Stark shift of 4-aminopyrimidine at 8 kV/cm

Treat 4-aminopyrimidine (SMILES Nc1ccncn1) as a rigid rotor with principal axes a, b and c, ignoring nuclear spin and any torsion or inversion (whose tunnelling can average away a component of a real dipole). Its calculated dipole (B3LYP/def2-SVPD) is 3.37 D along the a axis, 1.94 D along the b axis and 0.24 D along the c axis. With no angular momentum about the field, a state is a function of the field's direction n = (x, y, z) in the frame (a, b, c). In GHz, with its rounded rotational constants, a coupling of 0.5034 per D·kV/cm and L = −i n×∇ on the unit sphere,

H = 6.11 L_x² + 2.75 L_y² + 1.9 L_z² − 13.6x − 7.8y − z.

Bound its lowest eigenvalue E, and how well 8 kV/cm orients the dipole. All claims are about this model, not about experiment.

Bounds, including derived ones and any figure marked "at least", are rounded outwards (lower ones down, upper ones up), and the field term's minimum is rounded down. Gaps and percentages come from the printed bounds.

The field term alone gives E ≥ −15.7099. To use the kinetic energy, take Barta's bound E ≥ min Hψ/ψ with ψ = exp(k·n). The linear part of this local energy is (4.65k_x − 13.6)x + (8.01k_y − 7.8)y + (8.86k_z − 1)z, and the rest is −6.11(n×k)_x² − 2.75(n×k)_y² − 1.9(n×k)_z². Cancelling the linear part, with k ≈ (2.92, 0.974, 0.113), proves E ≥ −29.4, worse than before. The better choice k = (1.23, 0.52, 0.064) has

Hψ/ψ ≈ −7.881x − 3.635y − 0.433z − 0.525x² + 2.43xy + 0.433xz − 2.9y² + 0.407yz − 5.813z².

Add 5.84(x² + y² + z² − 1), which is zero, and complete the squares:

5.315(x + 0.2286y + 0.04073z − 0.7413)² + 2.663(y + 0.05778z − 0.3442)² + 0.009675(z − 0.3141)² − 9.078.

Done in exact fractions, this gives E ≥ −9.08.

From above, k = (1.6, 0.65, 0.08) has |⟨n⟩| = coth 2|k| − 1/(2|k|) = 0.712776, with |k| = 1.72884, and energy (0.712776/1.72884)(2.325·1.6² + 4.005·0.65² + 4.43·0.08² − 13.6·1.6 − 7.8·0.65 − 0.08). Hence E ≤ −7.931.

For a convergent ladder, keep the spherical harmonics up to J, and within the rest replace the field term by its minimum, about −15.7099. That lowers H and leaves only shell J + 1 coupled; higher shells lie above 1.9(J + 2)(J + 3) − 15.7099. At J = 0 the coupled levels solve E = −13.6²/[3(−11.06 − E)] − 7.8²/[3(−7.70 − E)] − 1²/[3(−6.85 − E)], and the bound is the least of all these.

J | lower | Ritz (upper) | gap/|E| | time
0 | −16 | 0 | 200% | 6 ms
1 | −10.0 | −6.7 | 41% | 6 ms
2 | −8.06 | −7.89 | 2.1% | 6 ms
3 | −7.9852 | −7.9812 | 0.050% | 6 ms
4 | −7.984120 | −7.984068 | 0.00065% | 8 ms
5 | −7.9841092 | −7.9841088 | 5.0×10⁻⁶% | 10 ms

So the exponentials miss E by 14% from below and 0.67% from above, and the ladder passes them at J = 2 and J = 3. Second-order perturbation theory, −(13.6²/4.65 + 7.8²/8.01 + 1²/8.86)/3 = −15.83, is too low by at least 7.8. Harmonic libration about the field, with quanta 7.744 and 10.62, gives half their sum less 15.7099, or −6.528, too high by at least 1.4. Taken alone, the dipole along a gives [−6.8720, −6.8719], the dipole along b gives [−2.1448, −2.1447] and the dipole along c gives [−0.037510, −0.037509]; their sum is too low by at least 1.0.

E is concave in the field, and its slope against the relative field is −√(13.6² + 7.8² + 1²)⟨cos⟩, for the angle between dipole and field. At 7.92 and 8.08 kV/cm it is at least −7.87347 and −8.095, against at most −7.9841 midway. So (−7.87347 + 7.9841)/0.01 ≤ √(13.6² + 7.8² + 1²)⟨cos⟩ ≤ (−7.9841 + 8.095)/0.01, and for 4-aminopyrimidine ⟨cos⟩ lies in [0.7042, 0.7060]. The last Ritz state has ⟨n⟩ = (0.655, 0.274, 0.032), uncertified, for a dipole along (0.866, 0.497, 0.064). The next eigenvalue of this H, 4.65 above E without a field, lies in [2.331409, 2.331422] by the last row's matrices, which is 10.3155 to 10.3156 above it.

Gaps and ratios use the printed bounds unless stated. Intermediate decimals and uncertified values are each rounded from full precision, but the libration estimate uses the printed ones. The comparisons with E use the table's best bounds, which are tighter than the worked exponentials'.